The saturation field of the extended Hubbard model of poly(1,3-cyclobutadienylene m-phenylene)

An infinite chain of C10H6 units is modelled by one π orbital on each of the sites A, B, C, D, E, F, G, L, M, O (carbon). Each cell's bonds, with the far end's cell offset in brackets, are of five types:
  α: A–B, A–D, B–C, C–D, with t = 2.4
  β: E–F, F–G, with t = 2.4
  γ: E–O, G–L, with t = 2.4
  δ: L–M, M–O, with t = 2.4
  ζ: C–E, G–A(1), with t = 2.2
Coordination numbers are 3 for A, C, E and G, and 2 for B, D, F, L, M and O.

  H = Σ_bonds [−t T_ij + V q_i q_j] + Σ_sites (U/2) q_i²,

with T_ij = Σ_σ (c†_iσ c_jσ + h.c.) and q_i = n_i − 1. Here V = 3 and U = 10. Energies are in eV. There is n = 1 electron per site. A field adds −ω times the total Sᶻ. What is the least ω = ω_c at which the state with all spins up is a ground state?

Bounds are rounded outwards (lower ones down, upper ones up), and Lanczos's values of Δ up. Percentages come from the printed bounds.

A lower bound on ω_c. The polarized state cannot hop, and is an eigenstate of H with energy 0 per site. If one flipped spin changes H by Δ, a dilute gas of them wins for ω < −Δ. Apply 3 S⁻_A − 2 S⁻_B + 3 S⁻_C − 2 S⁻_D − 2 S⁻_E + S⁻_F − 2 S⁻_G + S⁻_L + S⁻_O, summed over the cells R with phase exp(ikR) at k = 0. Lanczos's recursion from this state has the diagonal elements 0, 7, ≈9.8983, ≈9.7023, ≈9.6103 and squared couplings 51844/925, ≈48.335, ≈27.273, ≈39.844. Numbers marked ≈ are rounded from exact fractions, which the later steps use. Two vectors give Δ = 3.5 − √(12.25 + 51844/925) ≤ −4.7642, and further ones −5.7799, −5.9138 and −5.9434.
A larger basis has every configuration, up to translation, that H reaches in a few steps from a flip within one site. With 132 of them, the lowest Δ is about −5.948 at k = 0, −5.944 at π/6, −5.930 at π/3, −5.910 at π/2, −5.888 at 2π/3, −5.868 at 5π/6 and −5.860 at π. At k = 0 the proved bounds are:
steps | configurations | ω_c is at least
1 | 34 | 4.8117
2 | 66 | 5.8119
3 | 100 | 5.9285
4 | 132 | 5.9481
6 | 196 | 5.9522
9 | 298 | 5.9523
Going on to 396 configurations adds nothing at this precision.
The flip can also fall apart. A hole at k = 0 changes H by at most −0.8839, and a distant down electron at k = 0 by at most −0.8839, so ω_c ≥ 1.7678, which is no better.

An upper bound. Spread the terms of one cell of H − ωSᶻ over equivalent places in a cluster operator h, or in several (I, II, …). The whole is then a positive sum of symmetric copies of these, so if all spins up is lowest in each, it is an exact ground state. The table has the least ω for which this was proved, with each type of term's total shared equally and with the shares optimized. In equal sharing, each of several clusters counts once for every symmetric copy that it has per cell. The equivalent sites are A ~ C, B ~ D, E ~ G and L ~ O. Sites are named by position, so B1 is site B of cell 1.
row | sites | bonds | equal weights | optimized | excess over 5.9523 | seconds
(a) | E0 F0 O0; B0 C0 E0; L0 M0 O0 | 1β 1γ; 1α 1ζ; 2δ | 14.599 | 8.794 | 48% | 0.6
(b) | E0 M0 O0; B0 C0 E0; E0 F0 G0 | 1γ 1δ; 1α 1ζ; 2β | 9.804 | 8.630 | 45% | 0.5
(c) | E0 F0 M0 O0; B0 C0 D0 E0 | 1β 1γ 1δ; 2α 1ζ | 9.372 | 7.848 | 32% | 0.4
(d) | C0 E0 F0 O0; A0 B0 C0 D0; E0 L0 M0 O0 | 1β 1γ 1ζ; 4α; 1γ 2δ | 11.158 | 7.374 | 24% | 1
(e) | C0 E0 F0 M0 O0; A0 B0 C0 D0 E0 | 1β 1γ 1δ 1ζ; 4α 1ζ | 10.036 | 6.782 | 14% | 1
(f) | B0 C0 E0 F0 M0 O0 | 1α 1β 1γ 1δ 1ζ | 8.350 | 8.350 | 40% | 0.7
(g) | B0 C0 E0 F0 L0 M0 O0 | 1α 1β 1γ 2δ 1ζ | 8.402 | 8.348 | 40% | 4
(h) | B0 C0 D0 E0 F0 M0 O0 | 2α 1β 1γ 1δ 1ζ | 6.944 | 6.944 | 17% | 2

Row (a), with sites numbered from 1 as listed, has bonds β 12, γ 13 in I, α 12, ζ 23 in II and δ 12 23 in III. At ω = 8.8, take
  h on I = −4.8 T_12 − 4.8 T_13 + 4.27 q_1² + 5 q_2² + 9.61 q_3² + 6 q_1 q_2 + 6 q_1 q_3 − 11.169 Sᶻ_1 − 8.8 Sᶻ_2 − 10.086 Sᶻ_3.
  h on II = −9.6 T_12 − 4.4 T_23 + 10 q_2² + 10 q_1² + 5.73 q_3² + 12 q_1 q_2 + 6 q_2 q_3 − 17.6 Sᶻ_2 − 17.6 Sᶻ_1 − 6.431 Sᶻ_3.
  h on III = −4.8(T_12 + T_23)/2 + 0.39(q_1² + q_3²)/2 + 5 q_2² + 6(q_1 q_2 + q_2 q_3)/2 − 7.514(Sᶻ_1 + Sᶻ_3)/2 − 8.8 Sᶻ_2.
All spins up has −15.0275, −20.8155 and −8.157. With Sᶻ lower by ½, 1, 3/2, … the lowest levels exceed that by about 3.70, 0.005, 8.68, 9.42, 23.47, 30.06 on I; 5.73, 0.01, 8.01, 7.58, 32.37, 41.63 on II; 0.74, 0.004, 1.59, 3.68, 12.19, 16.31 on III. So ω_c ≤ 8.8. The table's 8.794 has a separate certificate, not shown, with less rounded coefficients.

Row (b) has bonds γ 13, δ 23 in I, α 12, ζ 23 in II and β 12 23 in III. At ω = 8.64, take
  h on I = −4.8 T_13 − 4.8 T_23 − 1.491 q_1² + 10 q_3² + 5 q_2² + 6 q_1 q_3 + 6 q_2 q_3 − 6.154 Sᶻ_1 − 17.28 Sᶻ_3 − 8.64 Sᶻ_2.
  h on II = −9.6 T_12 − 4.4 T_23 + 10 q_2² + 10 q_1² + 8.761 q_3² + 12 q_1 q_2 + 6 q_2 q_3 − 17.28 Sᶻ_2 − 17.28 Sᶻ_1 − 5.698 Sᶻ_3.
  h on III = −4.8(T_12 + T_23)/2 + 2.73(q_1² + q_3²)/2 + 5 q_2² + 6(q_1 q_2 + q_2 q_3)/2 − 5.428(Sᶻ_1 + Sᶻ_3)/2 − 8.64 Sᶻ_2.
All spins up has −16.037, −20.129 and −7.034. The levels exceed that by about 0.14, 0.01, 4.13, 7.51, 24.07, 32.07 on I; 6.81, 0.02, 9.46, 6.63, 31.34, 40.26 on II; 1.29, 0.004, 1.77, 2.25, 11.00, 14.07 on III. So ω_c ≤ 8.64. The table's 8.630 has a separate certificate.

Row (c) has bonds β 12, γ 14, δ 34 in I and α 12 23, ζ 24 in II. At ω = 7.85, take
  h on I = −4.8 T_12 − 4.8 T_14 − 4.8 T_34 + 6.096 q_1² + 5 q_2² + 10 q_4² + 5 q_3² + 6 q_1 q_2 + 6 q_1 q_4 + 6 q_3 q_4 − 10.068 Sᶻ_1 − 7.85 Sᶻ_2 − 15.7 Sᶻ_4 − 7.85 Sᶻ_3.
  h on II = −9.6(T_12 + T_23)/2 − 4.4 T_24 + 10 q_2² + 10(q_1² + q_3²)/2 + 3.904 q_4² + 12(q_1 q_2 + q_2 q_3)/2 + 6 q_2 q_4 − 15.7 Sᶻ_2 − 15.7(Sᶻ_1 + Sᶻ_3)/2 − 5.632 Sᶻ_4.
All spins up has −20.734 and −18.516. The levels exceed that by about 3.98, 0.003, 5.64, 4.27, 14.69, 18.70, 35.13, 41.47 on I; 3.46, 0.004, 5.29, 6.01, 12.51, 12.87, 30.54, 37.03 on II. So ω_c ≤ 7.85. The table's 7.848 has a separate certificate.

Row (e) is best, and equal weights reach only 6.944. Result: 5.9523 ≤ ω_c ≤ 6.782 eV. So no larger complex can lie more than 0.8297 per flip below the best of the trial states. The upper bound comes from row (e), by a separate certificate that is not shown.